Ising model on the bcc lattice, with J₁, J₄ and J₅

The infinite bcc lattice consists of the integer points (x, y, z) with all three coordinates even or all odd, with metric R² = x² + y² + z². Each site has a spin σ = ±1, and H = Σ J σᵢσⱼ, counting each pair once, with couplings labelled by symmetry class.

class | R² | example | pairs per site
1 | 3 | (0,0,0) to (1,1,1) | 4
4 | 11 | (0,0,0) to (3,1,1) | 12
5 | 12 | (0,0,0) to (2,2,2) | 4

Bound the ground-state energy per site, E₀, for (J₁, J₄, J₅) = (4, −1, 1), (4, 1, 4) and (−6, 1, 1).

With spatial averages C = ⟨σᵢσⱼ⟩, the energy per site is E = 4J₁C₁ + 12J₄C₄ + 4J₅C₅. An inequality that holds in every state of a small cluster can be averaged over all the cluster's symmetry images. That makes it a linear constraint on these moments in any configuration, periodic or not. Below, a, b, c, … are the values on a cluster's sites, in order, and brackets give the classes of their pairs. Each step adds a constraint that the last optimum violates, and minimizes E again. The steps were picked from a wider search, with the final certificate known.

For (4, −1, 1), E = 16C₁ − 12C₄ + 4C₅. Term by term, E ≥ −32 at the moments (C₁, C₄, C₅) = (−1, 1, −1).
On the straight row a (0,0,0), b (1,1,1), c (2,2,2) [ab, bc in class 1; ac in 5], ⟨(a+b+c)²⟩ = 3 + 4C₁ + 2C₅ ≥ 1, as the sum is odd, so L₁ = 1 + 2C₁ + C₅ ≥ 0. It was −2 at the last optimum; now linear programming gives E ≥ −24 at (−1, 1, 1).
On the triangle a (−2,0,0), b (1,1,1), c (0,2,2) [bc in 1; ab in 4; ac in 5], (b+c−a)² ≥ 1 gives L₂ = 1 + C₁ − C₄ − C₅ ≥ 0. It was −2; now E ≥ −56/3 at (−1/3, 1, −1/3).
On (1,3,−1), (0,0,0), (3,1,1) [ab, bc in 4; ac in 5], (a−b+c)² ≥ 1 gives L₃ = 1 − 2C₄ + C₅ ≥ 0. It was −4/3; now E ≥ −14 at (−1/2, 1/2, 0).
On a (0,0,0), b (2,2,0), c (1,−1,1), d (−1,1,1), e (1,1,1), f (0,0,2), g (2,2,2), add these lines, whose means follow the arrows:
  4(ac + ad + cf + df) + 2(be + eg) → 20C₁
  −3(bc + bd + cg + dg) → −12C₄
  −2(ag + bf) → −4C₅
  4af − 2(ce + de) → 0, in a further class 2, with R² = 4
  4cd − 2(ab + fg) → 0, in a further class 3, with R² = 8
Over 2⁷ states the least sum is −12, so L₄ = 3 + 5C₁ − 3C₄ − C₅ ≥ 0. It was −1; now E ≥ −12 at (−2/5, 2/5, −1/5).
On a (1,−1,−1), b (0,2,0), c (2,2,0), d (−1,1,1), e (1,1,1), f (3,1,1), g (0,0,2), k (2,0,2), add:
  3(be + ce + eg + ek) → 12C₁
  −(bf + cd + dk + fg) − 2(ab + ac + ag + ak) → −12C₄
  ad + af + bk + cg → 4C₅
  bc + gk − (de + ef) → 0, in class 2
  2(bg + ck) − 4ae → 0, in class 3
Over 2⁸ states the least sum is −8, so L₅ = 2 + 3C₁ − 3C₄ + C₅ ≥ 0. It was −3/5; now E ≥ −10 at (−1/2, 1/6, 0).
The certificate is E + 10 = (4/3)L₁ + (2/3)L₄ + (10/3)L₅, in which no term is negative. From above, a search of periodic cells suggests σ = −1 only where 3x − z ≡ 0, 2 mod 8 (4-site cell). Per cell 12 of 16, 20 of 48 and 8 of 16 pairs are antiparallel, which matches the optimum, so E₀ = −10.
Relative to the ordering energy (a uniformly random configuration’s energy minus this one’s), 10, the gap went 220%, 140%, 87%, 40%, 20%, 0, and dropping one constraint reopens it to 20% (L₁), 5.0% (L₄) or 20% (L₅). For general couplings the multipliers are (4J₁ + 16J₄ + 4J₅)/3 on L₁, (2J₁ + 2J₄ − 4J₅)/3 on L₄ and (4J₅ − 2J₁ − 14J₄)/3 on L₅. Varying J₄ alone, the proof holds for −5/4 ≤ J₄ ≤ −2/7. Above −2/7 the structure is beaten by σ = −1 only where x ≡ 0 mod 2 (2-site cell, B2 order), with moments (−1, −1, 1).

For (4, 1, 4), E = 16C₁ + 12C₄ + 16C₅. With L₁ to L₅, E ≥ −28 at (0, −1, −1).
On the sites of L₃, (a+b+c)² ≥ 1 gives L₆ = 1 + 2C₄ + C₅ ≥ 0. It was −2; now E ≥ −16 at (0, 0, −1).
The certificate is E + 16 = 8L₁ + 6L₆ + 2(1 + C₅). Take σ = −1 only where x + y + z ≡ 0, 1 mod 4 (4-site cell, B32 order). Per cell 8 of 16, 24 of 48 and 16 of 16 pairs are antiparallel, which matches the optimum, so E₀ = −16.
Relative to the ordering energy, 16, the gap went 75%, 0, and dropping one constraint reopens it to 47% (L₁) or 75% (L₆). For general couplings the multipliers are 2J₁ on L₁, 6J₄ on L₆ and 4J₅ − 2J₁ − 6J₄ on (1 + C₅). Varying J₄ alone, the proof holds for 0 ≤ J₄ ≤ 4/3. Above 4/3 the structure is beaten by σ = −1 only where x ≡ 0 mod 2 (2-site cell, B2 order), with moments (−1, −1, 1).

For (−6, 1, 1), E = −24C₁ + 12C₄ + 4C₅. With L₁ to L₆, E ≥ −32 at (1, −1, 1).
On the sites of L₂, (a+b−c)² ≥ 1 gives L₇ = 1 − C₁ + C₄ − C₅ ≥ 0. It was −2; now E ≥ −88/3 at (1, −1/3, −1/3).
On the sites of L₁, (a−b+c)² ≥ 1 gives L₈ = 1 − 2C₁ + C₅ ≥ 0. It was −4/3; now E ≥ −18 at (1/2, −1/2, 0).
On the sites of L₄, add:
  −2(be + eg) − 3(ac + ad + cf + df) → −16C₁
  3(bc + bd + cg + dg) → 12C₄
  −(ag + bf) → −2C₅
  3af + bg − 2(ce + de) → 0, in class 2
  4cd − 2(ab + fg) → 0, in class 3
Over 2⁷ states the least sum is −10, so L₉ = 5 − 8C₁ + 6C₄ − C₅ ≥ 0. It was −2; now E ≥ −29/2 at (3/8, −3/8, −1/4).
On the sites of L₅, add:
  −3(be + ce + eg + ek) → −12C₁
  2(ab + ac + ag + ak) + bf + cd + dk + fg → 12C₄
  ad + af + bk + cg → 4C₅
  bc + gk − (de + ef) → 0, in class 2
  2(bg + ck) − 4ae → 0, in class 3
Over 2⁸ states the least sum is −8, so L₁₀ = 2 − 3C₁ + 3C₄ + C₅ ≥ 0. It was −1/2; now E ≥ −14 at (1/2, −1/6, 0).
The certificate is E + 14 = (9/2)L₈ + (3/2)L₉ + L₁₀. Take σ = −1 only where x − z ≡ 0, 2 mod 8 (4-site cell). Per cell 4 of 16, 28 of 48 and 8 of 16 pairs are antiparallel, which matches the optimum, so E₀ = −14.
Relative to the ordering energy, 14, the gap went 129%, 110%, 29%, 3.6%, 0, and dropping one constraint reopens it to 37% (L₈), 11% (L₉) or 3.6% (L₁₀). The simpler choice of σ = +1 everywhere has moments (1, 1, 1), so the certificate's nonzero terms are L₉ = 2 and L₁₀ = 3, and it lies (3/2)·2 + 3 = 6 above the lower bound.

The searches whose results were kept took 2 s.